A wire with seven sharp bends

A hard-walled strip of width 1 has mitred corners. Its centre line comes from infinity, turns 120° left at A, runs 1.5, turns 45° right at B, runs 2, turns 105° left at C, runs 1.5, turns 30° right at D, runs 2.5, turns 135° right at E, runs 4.5, turns 120° left at F, runs 2, turns 75° right at G, and goes on for ever. Bound the eigenvalues λₙ of −∇² below the continuum's edge π².

Bounds are rounded outwards (lower ones down, upper ones up), and the sector's radius is rounded down. Gaps and binding energies come from the printed numbers.

A 45° sector of radius 2.613 fits into the outer corner at E, out to the inner corner. The first zero of J₄ is below 7.589, so λ₁ ≤ (7.589/2.613)² ≤ 8.436, which is already below the edge.

Let the two leads start 1/4 beyond the first and last inner corners. Cut each lead off. A hard wall at the cut raises the levels. A Robin wall with the coefficient κ = √(t − ε), where t is that lead's threshold, can only lower any level that lies below the energy ε. With ε at the edge, finite elements (Lehmann–Goerisch from below, Ritz from above) bracket the count:

lead kept, in widths | Robin levels ≥ | hard levels ≤ | count | time
0 | 6.975, 7.471, 7.846, 8.646, 9.557, 10.87 | 6.978, 7.912, 8.434, 8.731, 10.84 | 4 to 5 | 0.8 s
1/2 | 6.975, 7.772, 7.873, 8.650, 9.652, 10.85 | 6.978, 7.891, 8.007, 8.663, 10.50 | 4 to 5 | 0.8 s
3/2 | 6.975, 7.870, 7.881, 8.654, 9.725, 10.48 | 6.978, 7.884, 7.891, 8.657, 10.01 | 4 to 5 | 0.9 s

Putting ε at each level gives the lower bounds below, and trial tails that decay at the rate κ give the upper ones. Binding is the edge minus the upper bound.

n | κ | lower | upper | binding/edge | gap/binding
1 | 1.7 | 6.97647 | 6.97689 | 29.3% | 0.015%
2 | 1.409 | 7.869 | 7.883 | 20.1% | 0.70%
3 | 1.409 | 7.8814 | 7.8829 | 20.1% | 0.076%
4 | 1.101 | 8.65518 | 8.65576 | 12.3% | 0.048%
5 | 0.2805 | 9.79016 | 9.79079 | 0.80% | 0.80%

The earlier Robin levels give the slightly better λ₂ ≥ 7.870.

By these tables, exactly five levels lie below the edge, and the hard walls miss one. By the same method, a lone bend has its lowest level in [9.8597, 9.8599] at 30°, [9.8208, 9.8210] at 45°, [9.5159, 9.5166] at 75°, [8.6429, 8.6454] at 105°, [7.9131, 7.9186] at 120° and [6.9769, 6.9784] at 135°. So by the upper bounds λ₁ binds 1.00 times as strongly as the sharpest bend alone. The table gives the trial probabilities (uncertified). Levels 2 and 3 are left out, as nearly degenerate.

n | AB | BC | CD | DE | EF | FG | both ends
1 | <0.1% | <0.1% | 0.1% | 49.9% | 50.0% | <0.1% | <0.1%
4 | 1.0% | 47.0% | 47.4% | 2.7% | 0.2% | <0.1% | 1.7%
5 | <0.1% | <0.1% | <0.1% | <0.1% | 5.4% | 17.3% | 77.3%